Energy bounds for the spin-½ Heisenberg chain with bonds from the substitution A → AAB, B → AA

An infinite chain has spins Sₙ of length ½ (ħ = 1). A bond of type A adds Sₙ·Sₙ₊₁ to H, and one of type B adds −Sₙ·Sₙ₊₁. The letters are those of the infinite word that A → AAB, B → AA generates. Bound the ground-state energy per site, e.

Bounds are rounded outwards (lower ones down, upper ones up). Gaps come from the printed bounds.

The word begins AABAABAAAABAABAAAABAABAA. The letter counts transform by [[2, 2], [1, 0]], with leading eigenvalue 1 + √3, so A and B have frequencies −1 + √3 and 2 − √3. Counting longer words in the substituted ones gives theirs likewise. Share each term equally among the windows of three spins that hold it. H is the sum of the windows' operators, so e is at least the mean of their lowest levels.

bonds | frequency | operator | lowest level
AA | −3 + 2√3 | 0.5 S₁·S₂ + 0.5 S₂·S₃ | −0.5
AB | 2 − √3 | 0.5 S₁·S₂ − 0.5 S₂·S₃ | −√3/4 ≈ −0.43301
BA | 2 − √3 | −0.5 S₁·S₂ + 0.5 S₂·S₃ | −√3/4 ≈ −0.43301

So e ≥ −0.4642.

On four spins equal shares give −0.4608. Shares may depend on the word, if they still add up along the chain. These optimized and rounded ones do better:

bonds | frequency | operator | lowest level
AAA | −5 + 3√3 | 0.3 S₁·S₂ + 0.4 S₂·S₃ + 0.3 S₃·S₄ | −(5 + 2√7)/20 ≈ −0.5146
AAB | 2 − √3 | 0.3 S₁·S₂ + 0.7 S₂·S₃ − 0.5 S₃·S₄ | −0.6222
ABA | 2 − √3 | 0 | 0
BAA | 2 − √3 | −0.5 S₁·S₂ + 0.7 S₂·S₃ + 0.3 S₃·S₄ | −0.6222

So e ≥ −0.4344.

On five spins equal shares give −0.4388. These optimized and rounded ones do better:

bonds | frequency | operator | lowest level
AAAA | (−5 + 3√3)/2 | 0.25 S₁·S₂ + 0.25 S₂·S₃ + 0.25 S₃·S₄ + 0.25 S₄·S₅ | −0.4820
AAAB | (−5 + 3√3)/2 | 0.25 S₁·S₂ + 0.5 S₂·S₃ + 0.75 S₃·S₄ − 0.5 S₄·S₅ | −0.8630
AABA | 2 − √3 | 0 | 0
ABAA | 2 − √3 | 0 | 0
BAAA | (−5 + 3√3)/2 | −0.5 S₁·S₂ + 0.75 S₂·S₃ + 0.5 S₃·S₄ + 0.25 S₄·S₅ | −0.8630
BAAB | (9 − 5√3)/2 | −0.5 S₁·S₂ + S₂·S₃ + S₃·S₄ − 0.5 S₄·S₅ | −(1 + √14)/4 ≈ −1.1854

So e ≥ −0.4180.

From above, cut the chain into blocks in symmetrized ground states, so that cut bonds average to zero. For example, open blocks have ground energies −0.750 for A, −0.250 for B, −1.616 for AAA, −1.202 for AAB and −1.573 for ABA. Optimized cuts give e ≤ −0.308 for blocks of up to 2 spins, −0.348 for 4, −0.368 for 6, −0.378 for 8, −0.380 for 10, −0.383 for 12 and −0.386 for 14. With up to six, the main blocks are AABAA (51.0% of the spins), AAAA (24.5%) and ABAA (24.4%), which as rounded add up to 99.9%. After 7 substitutions A and B become blocks of 1224 and 896 spins that tile the chain with the frequencies of A and B. On them, matrix-product states of bond dimension 16 have energies of at most −486.566 and −356.097, so the mean energy over the mean length gives e ≤ −0.39750.

In the optimized lower bounds below, each window may pass to the next any operator on their common spins, which can beat the shares printed above. A gap is the distance to −0.39750, as a fraction of |e| ≈ 0.39750.

spins | words | equal shares | gap | optimized | gap | time
3 | 3 | −0.4642 | 17% | −0.4642 | 17% | 0.06 s
4 | 4 | −0.4608 | 16% | −0.434 | 9.2% | 0.09 s
5 | 6 | −0.4388 | 10% | −0.414 | 4.2% | 0.2 s
6 | 7 | −0.433 | 8.9% | −0.4006 | 0.78% | 0.5 s
7 | 8 | −0.426 | 7.2% | −0.3991 | 0.40% | 0.7 s
8 | 9 | −0.422 | 6.2% | −0.39842 | 0.23% | 3 s

Hence −0.39842 ≤ e ≤ −0.39750. The lower bound comes from the optimized windows of eight spins in this table, by a separate certificate that is not printed.